A sum of squares for free fermions on a graph of six sites and seven bonds

The c are fermion operators, and n = c†c. There are N particles. Enclose the lowest eigenvalue E₀ of
  (a) H = 3n₁ + 4n₃ + 3n₆ − (c†₁c₂ + c†₂c₃ + c†₃c₄ + c†₃c₅ + c†₃c₆ + c†₄c₆ + c†₅c₆ + h.c.); N = 2
  (b) H = −3n₁ − 3n₃ + (c†₁c₂ + c†₂c₃ + c†₃c₄ + c†₃c₅ + c†₃c₆ + c†₄c₆ + c†₅c₆ + h.c.); N = 2

Bounds are rounded outwards (lower ones down, upper ones up). Unless stated otherwise, percentages come from the rounded numbers as printed.

(a) The aim is to write the energy as a constant plus squares A†A, whose means cannot be negative. H is unchanged by complex conjugation and the site permutation (4 5). Average the ground state over the group that these generate, and write ≃ between operators that then have equal means. Then H ≃ 3n₁ + 4n₃ + 3n₆ − 2c†₁c₂ − 2c†₂c₃ − 4c†₃c₄ − 2c†₃c₆ − 4c†₄c₆. Take
  A₁ = 2c₂ − 10c₃ + 9c₆
    A₁†A₁ = 4n₂ + 100n₃ + 81n₆ − (20c†₂c₃ − 18c†₂c₆ + 90c†₃c₆ + h.c.) ≃ 4n₂ + 100n₃ + 81n₆ − 40c†₂c₃ + 36c†₂c₆ − 180c†₃c₆
  A₂ = 3c₁ − c₂
    A₂†A₂ = 9n₁ + n₂ − (3c†₁c₂ + h.c.) ≃ 9n₁ + n₂ − 6c†₁c₂
  A₃ = 2c₂ − 8c₃ + 4c₄ + 4c₅ − 7c₆
    A₃†A₃ = 4n₂ + 64n₃ + 16n₄ + 16n₅ + 49n₆ − (16c†₂c₃ − 8c†₂c₄ − 8c†₂c₅ + 14c†₂c₆ + 32c†₃c₄ + 32c†₃c₅ − 56c†₃c₆ − 16c†₄c₅ + 28c†₄c₆ + 28c†₅c₆ + h.c.) ≃ 4n₂ + 64n₃ + 32n₄ + 49n₆ − 32c†₂c₃ + 32c†₂c₄ − 28c†₂c₆ − 128c†₃c₄ + 112c†₃c₆ + 32c†₄c₅ − 112c†₄c₆
  A₄ = 2c†₂ + 2c†₃ + 4c†₄ + 4c†₅ + 3c†₆
    A₄†A₄ = 49 − 4n₂ − 4n₃ − 16n₄ − 16n₅ − 9n₆ − (4c†₂c₃ + 8c†₂c₄ + 8c†₂c₅ + 6c†₂c₆ + 8c†₃c₄ + 8c†₃c₅ + 6c†₃c₆ + 16c†₄c₅ + 12c†₄c₆ + 12c†₅c₆ + h.c.) ≃ 49 − 4n₂ − 4n₃ − 32n₄ − 9n₆ − 8c†₂c₃ − 32c†₂c₄ − 12c†₂c₆ − 32c†₃c₄ − 12c†₃c₆ − 32c†₄c₅ − 48c†₄c₆
Let W = A₁†A₁ + 13A₂†A₂ + A₃†A₃ + A₄†A₄, and compare it with the energy term by term:
operator | coefficient in W | in 40H
c†₁c₂ | 13·(−6) = −78 | −80
c†₂c₃ | −40 − 32 − 8 = −80 | −80
c†₃c₄ | −128 − 32 = −160 | −160
c†₃c₆ | −180 + 112 − 12 = −80 | −80
c†₄c₆ | −112 − 48 = −160 | −160
n₁ | 13·9 = 117 | 120
n₃ | 100 + 64 − 4 = 160 | 160
n₆ | 81 + 49 − 9 = 121 | 120
n₂ | 4 + 13 + 4 − 4 = 17 | 0
c†₂c₆ | 36 − 28 − 12 = −4 | 0
c†₂c₄ | 32 − 32 = 0 | 0
n₄ | 32 − 32 = 0 | 0
c†₄c₅ | 32 − 32 = 0 | 0
1 | 49 | 0
So 40H ≃ W − 49 + 3n₁ − 17n₂ − n₆ − 2c†₁c₂ + 4c†₂c₆. As ⟨W⟩ ≥ 0 and products of n's have means in [0, 1] and the other terms in [−½, ½], E₀ ≥ (−49 − 17 − 1 − 1 − 2)/40 = −7/4 = −1.75.

For an upper bound, take the state (unnormalized; a ket lists its sites' occupations, and its own creation operators stand in the order of those sites):
  |101000⟩ + 2|100100⟩ + 2|100010⟩ + |100001⟩ + 3|011000⟩ + 6|010100⟩ + 6|010010⟩ + 4|010001⟩ + |001100⟩ + |001010⟩ + |001001⟩ on sites 1, 2, 3, 4, 5 and 6, with ⟨c†₁c₂⟩ = 31/110, ⟨c†₂c₃⟩ = 8/55, ⟨c†₃c₄⟩ = ⟨c†₃c₅⟩ = 2/11, ⟨c†₃c₆⟩ = ⟨n₃⟩ = 13/110, ⟨c†₄c₆⟩ = ⟨c†₅c₆⟩ = 27/110, ⟨n₁⟩ = 1/11, ⟨n₆⟩ = 9/55
This gives −2·(31/110) − 2·(8/55) − 4·(2/11) − 2·(13/110) − 4·(27/110) = −14/5 from the hopping and 3·(1/11) + 4·(13/110) + 3·(9/55) = 68/55 from the site terms. So ⟨H⟩ = −86/55 ≤ −1.5636.

Hence −1.75 ≤ E₀ ≤ −1.5636, a gap of 6.7% of the energy that the trial state gains by hopping (2.8). Numerically (uncertified) E₀ ≈ −1.5899, so the lower bound has 86% of the slack. Of the unrounded lower bound's slack in the ground state, in shares rounded to add up, the squares in turn hold 2%, 4%, 1%, 9%, and the leftover terms 84%.

(b) Average as before. Then H ≃ −3n₁ − 3n₃ + 2c†₁c₂ + 2c†₂c₃ + 4c†₃c₄ + 2c†₃c₆ + 4c†₄c₆. Take
  A₁ = c₃ + 4c₄
    A₁†A₁ = n₃ + 16n₄ + (4c†₃c₄ + h.c.) ≃ n₃ + 16n₄ + 8c†₃c₄
  A₂ = 2c₃ + 4c₄ + 5c₆
    A₂†A₂ = 4n₃ + 16n₄ + 25n₆ + (8c†₃c₄ + 10c†₃c₆ + 20c†₄c₆ + h.c.) ≃ 4n₃ + 16n₄ + 25n₆ + 16c†₃c₄ + 20c†₃c₆ + 40c†₄c₆
  A₃ = c₁ + 4c₂ + c₃
    A₃†A₃ = n₁ + 16n₂ + n₃ + (4c†₁c₂ + c†₁c₃ + 4c†₂c₃ + h.c.) ≃ n₁ + 16n₂ + n₃ + 8c†₁c₂ + 2c†₁c₃ + 8c†₂c₃
  A₄ = c†₁ − c†₂ + 3c†₃
    A₄†A₄ = 11 − n₁ − n₂ − 9n₃ + (c†₁c₂ − 3c†₁c₃ + 3c†₂c₃ + h.c.) ≃ 11 − n₁ − n₂ − 9n₃ + 2c†₁c₂ − 6c†₁c₃ + 6c†₂c₃
  (Σn − 2) ≃ −2 + n₁ + n₂ + n₃ + 2n₄ + n₆, whose mean is 0
Let W = 35A₁†A₁ + 12A₂†A₂ + 24A₃†A₃ + 8A₄†A₄ − 376(Σn − 2):
operator | in W | in 120H
c†₁c₂ | 24·8 + 8·2 = 208 | 240
c†₂c₃ | 24·8 + 8·6 = 240 | 240
c†₃c₄ | 35·8 + 12·16 = 472 | 480
c†₃c₆ | 12·20 = 240 | 240
c†₄c₆ | 12·40 = 480 | 480
n₁ | 24 + 8·(−1) − 376 = −360 | −360
n₃ | 35 + 12·4 + 24 + 8·(−9) − 376 = −341 | −360
n₄ | 35·16 + 12·16 − 376·2 = 0 | 0
n₆ | 12·25 − 376 = −76 | 0
c†₁c₃ | 24·2 + 8·(−6) = 0 | 0
n₂ | 24·16 + 8·(−1) − 376 = 0 | 0
1 | 8·11 − 376·(−2) = 840 | 0
So 120H ≃ W − 840 − 19n₃ + 76n₆ + 32c†₁c₂ + 8c†₃c₄. Thus E₀ ≥ (−840 − 19 − 16 − 4)/120 = −7.325.

For an upper bound, take the state:
  |110000⟩ − 5|101000⟩ + |100100⟩ + |100010⟩ + |100001⟩ + |011000⟩ on sites 1, 2, 3, 4, 5 and 6, with ⟨c†₁c₂⟩ = ⟨c†₂c₃⟩ = ⟨c†₃c₄⟩ = ⟨c†₃c₅⟩ = ⟨c†₃c₆⟩ = −1/6, ⟨c†₄c₆⟩ = ⟨c†₅c₆⟩ = 1/30, ⟨n₁⟩ = 29/30, ⟨n₃⟩ = 13/15
This gives 10·(−1/6) + 4·(1/30) = −23/15 from the hopping and −3·(29/30) − 3·(13/15) = −11/2 from the site terms. So ⟨H⟩ = −211/30 ≤ −7.0333.

Hence −7.325 ≤ E₀ ≤ −7.0333, a gap of 19% of the energy that the trial state gains by hopping (1.533). Numerically E₀ ≈ −7.1209, so the lower bound has 70% of the slack. The squares hold 2%, 6%, 2%, 31%, and the leftover terms 59%.